Building the Kantorovich potential of four electrons on 8 sites of a simple cubic lattice

A finite lattice model has four electrons, at most one per site. The sites are A (0,0,0), B (1,0,0), C (0,1,0), D (0,0,1), E (1,0,1), F (0,1,1), G (0,0,2), H (0,1,2). The Coulomb pair energy 36/r is rounded to w = 36, 25, 21, 18, 16, 15 at squared distances r² = 1, 2, 3, 4, 5, 6. The mean occupations are ρ = A 0.8, B 0.6, C 0.3, D 0.2, E 0.9, F 0.2, G 0.2, H 0.8. A plan is a mixture of configurations (lists of occupied sites) with these means, and V is the least mean repulsion of any plan. No quantum state with these occupations has less.

The pair energies are
   B  C  D  E  F  G  H
A 36 36 36 25 25 18 16
B    25 25 36 21 16 15
C       25 21 36 16 18
D          36 36 36 25
E             25 25 21
F                25 36
G                   36

Given any potential u on the sites, call a configuration's repulsion minus its sum of u its net energy. If c is the lowest of the 70 net energies, averaging gives V ≥ c + Σ u_i ρ_i. Start from the Hartree potential Σ_{j≠i} w_ij ρ_j, rounded: u = A 84, B 93, C 93, D 118, E 82, F 107, G 92, H 66. The lowest is BCDG, with c = 143 − 93 − 93 − 118 − 92 = −253, so V ≥ −253 + 340.9 = 87.9.

If every lowest configuration has at most k electrons in a set S, but ρ(S) > k, raising u on S by δ gains δ(ρ(S) − k), until a fuller configuration ties. Each step scans many sets for an S with a large gain. It lists the configurations that are lowest, then one that ties with them soonest and its present net energy. A site written twice counts double, and is raised by 2δ.
1. S = ABEH has ρ = 3.1 but gets 1 from BCDG. BCDH has 2 there, at 133 − 93 − 93 − 118 − 66 = −237, so δ = 16. Now u = (100, 109, 93, 118, 98, 107, 92, 82), c = −269, V ≥ 121.5.
2. S = AEH has ρ = 2.5 but gets at most 1 from BCDG, BCDH. ABDH has 2 there, at 153 − 100 − 109 − 118 − 82 = −256, so δ = 13. Now u = (113, 109, 93, 118, 111, 107, 92, 95), c = −282, V ≥ 141.
3. S = ACEH has ρ = 2.8 but gets 2 from ABDH, BCDH. ABEH has 3 there, at 149 − 113 − 109 − 111 − 95 = −279, so δ = 3. Now u = (116, 109, 96, 118, 114, 107, 92, 98), c = −288, V ≥ 143.4.
4. S = CEFG has ρ = 1.6 but gets at most 1 from ABDH, ABEH, BCDH. ACEH has 2 there, at 137 − 116 − 96 − 114 − 98 = −287, so δ = 1. Now u = (116, 109, 97, 118, 115, 108, 93, 98), c = −289, V ≥ 144.
5. S = DE has ρ = 1.1 but gets 1 from ABEH, ACEH, AEFG, AEFH, BCDH. ADEH has 2 there, at 159 − 116 − 118 − 115 − 98 = −288, so δ = 1. Now u = (116, 109, 97, 119, 116, 108, 93, 98), c = −290, V ≥ 144.1.
6. S = BCDEEF has ρ = 3.1 but gets 3 from ABEH, ACEH, ADEH, AEFG, AEFH, BCDH. BCEH has 4 there, at 136 − 109 − 97 − 116 − 98 = −284, so δ = 6. Now u = (116, 115, 103, 125, 128, 114, 93, 98), c = −308, V ≥ 144.7.

The lowest configurations can now be mixed into ρ, and such a plan attains the bound:
probability | configuration | repulsion | sum of u
0.5 | ABEH | 36 + 25 + 16 + 36 + 15 + 21 = 149 | 457
0.2 | AEFG | 25 + 25 + 18 + 25 + 25 + 25 = 143 | 451
0.1 | ACEH | 36 + 25 + 16 + 21 + 18 + 21 = 137 | 445
0.1 | BCDH | 25 + 25 + 15 + 25 + 18 + 25 = 133 | 441
0.1 | CDEH | 25 + 21 + 18 + 36 + 25 + 21 = 146 | 454
Hence V = 0.5·149 + 0.2·143 + 0.1·137 + 0.1·133 + 0.1·146 = 144.7, which is 25.29 below the mean field, Σ_{i<j} w_ij ρ_i ρ_j = 169.99. Relative to that 25.29, the gap was 225% initially, 92% after step 1, 5.1% after step 3 and 2.4% after step 5.

Since c doesn't depend on ρ, the same u is a tangent bound for every other density:
charge moved | tangent bound | exact | an optimal plan
0.1 from D to C | 144.7 − 0.1·22 = 142.5 | 142.5 | 0.4 ABEH + 0.2 ACEH + 0.2 AEFG + 0.1 BCDH + 0.1 BCEH
0.1 from G to F | 144.7 + 0.1·21 = 146.8 | 147.1 | 0.4 ABEH + 0.1 ABEF + 0.1 ACEH + 0.1 AEFG + 0.1 AEFH + 0.1 BCDH + 0.1 CDEH
0.4 from A to C | 144.7 − 0.4·13 = 139.5 | 139.5 | 0.4 BCEH + 0.2 AEFG + 0.1 ABEH + 0.1 ACEH + 0.1 BCDH + 0.1 CDEH
0.6 from H to D | 144.7 + 0.6·27 = 160.9 | 169.5 | 0.3 ABDE + 0.2 AEFG + 0.2 BCDE + 0.1 ABDH + 0.1 ACDE + 0.1 ADEH